He⁺ in a three-quarter ball: Temple and Lehmann bounds

In atomic units, H = −½∇² − 2/r acts in the 3D continuum region r < 1.5, 0 < φ < 3π/2, with ψ = 0 at r = 1.5 and ψ = 0 on the flat part of the boundary. The wave function is regular at r = 0. Enclose E, the lowest level with the angular factor (sin θ)^(2/3) sin(2φ/3). Levels are counted within that sector.

Bounds, including intermediate ones, are rounded outwards (lower ones down, upper ones up). Gaps and percentages come from the printed numbers.

If E < ρ ≤ E₂, the second level, then (H − E)(H − ρ) ≥ 0. That gives Temple's E ≥ ⟨H⟩ − variance/(ρ − ⟨H⟩) whenever ⟨H⟩ < ρ. Removing the wall at r = 1.5 lowers every level, to the Coulomb level n = 2/3 + 2 = 8/3, so E₂ ≥ −2²/(2·(8/3)²) ≥ −0.2813. A share 0.25 of the kinetic energy holds −2/r above its level n = 5/3, −0.72/0.25. The other 0.75 sees the empty cavity, whose second level exceeds 11.69, so E₂ ≥ 0.75·11.69 − 0.72/0.25 ≥ 5.887. The tangent 2/r ≤ (115/288)/r² + 288/115 turns the empty cavity's Bessel order 7/6 into 3/4. That function's second positive zero exceeds 6.652, so E₂ ≥ 6.652²/4.5 − 288/115 ≥ 7.328. Rounding down, take ρ = 7.3.

The angular factor is an eigenfunction of the angular Laplacian with eigenvalue −10/9. Put r = 1.5x and write the radial function as r^(2/3) f(x). On 0 < x < 1,
  Hf = [−6x f″ − 20f′ − 36f]/(27x).
The measure is x^(10/3) dx, and f needs f(1) = 0. The first three basis functions are
  f₁ = 1 − x,  Hf₁ = −(16/27)/x + 4/3
  f₂ = x − x²,  Hf₂ = −(20/27)/x + 16/27 + (4/3)x
  f₃ = x² − x³,  Hf₃ = −52/27 + (20/9)x + (4/3)x²
i, j | ⟨fᵢ, fⱼ⟩ | ⟨fᵢ, Hfⱼ⟩ | ⟨Hfᵢ, Hfⱼ⟩
1, 1 | 27/1976 | 1/60 | 9584/110565
1, 2 | 27/3344 | 41/2964 | 1019/8505
2, 2 | 27/5225 | 463/32604 | 73096/420147
1, 3 | 27/5225 | 7/627 | 40217/300105
2, 3 | 27/7700 | 793/62700 | 6950/34749
3, 3 | 27/10850 | 1321/109725 | 306314/1269675

Alone, f₁ has ⟨H⟩ = 494/405 ≈ 1.220 and variance 4.856. Subtracting 4.856/6.08 ≈ 0.799 gives E ≥ 0.421.
The 2×2 secular equation ε² − 10.48534ε + 8.370832 ≈ 0 has roots 0.87063 and 9.6148 (rounded up), so E ≤ 0.87063. Lehmann's vector, which maximizes the Temple bound, is near
  f = 8f₁ − 5f₂ = 8 − 13x + 5x²,
  Hf = −(28/27)/x + 208/27 − (20/3)x,
with ⟨H⟩ = 5707/6480 ≈ 0.8807 and variance 0.09684. Subtracting 0.09684/6.419 ≈ 0.0151 gives E ≥ 0.8656.
The 3×3 secular equation ε³ − 34.0646ε² + 236.869ε − 180.639 ≈ 0 has roots 0.86827, 8.3852 and 24.812 (rounded up), so E ≤ 0.86827. Lehmann's vector is near
  f = 32f₁ − 27f₂ + 5f₃ = 32 − 59x + 32x² − 5x³,
  Hf = (28/27)/x + 460/27 − (224/9)x + (20/3)x²,
with ⟨H⟩ ≈ 0.868656 and variance 0.003714. Subtracting 0.003714/6.431 ≈ 0.000578 gives E ≥ 0.868078.

More polynomials close the gap, which is given relative to Δ = E₂ − E ≈ 7.38:
functions | Ritz upper | Temple with Ritz's vector | Lehmann lower | gap/Δ | seconds
1 | 1.22 | 0.42 | 0.42 | 0.11 | 0.001
2 | 0.8707 | 0.8547 | 0.8660 | 6.4e-4 | 0.002
3 | 0.86827 | 0.86787 | 0.86807 | 2.7e-5 | 0.003
4 | 0.8682262 | 0.8682107 | 0.8682191 | 9.6e-7 | 0.003
6 | 0.86822545466 | 0.86822545356 | 0.86822545412 | 7.3e-11 | 0.006

The lower bound that each floor gives, with three functions (the last is min Hψ/ψ for a polynomial with one node):
floor | ρ | Lehmann
free atom | −0.2813 | no bound
shared kinetic energy | 5.887 | 0.867968
inverse-square tangent | 7.328 | 0.868081
local energy | 8.24 | 0.868194
At ρ = 7.3, raising the lower bound from 0.86807 to 0.86822545412 closes 78% of the 3-function gap.

Local-energy bounds on the same level with ∂ψ/∂r = −σψ at r = 1.5:
σ | lower | upper
0 | −1.3021 | −1.3020
0.7 | −0.7544 | −0.7543
7 | 0.4612 | 0.4613
∞ (ψ = 0) | 0.8682 | 0.8683
The level crosses zero between σ = 0.7 and 7.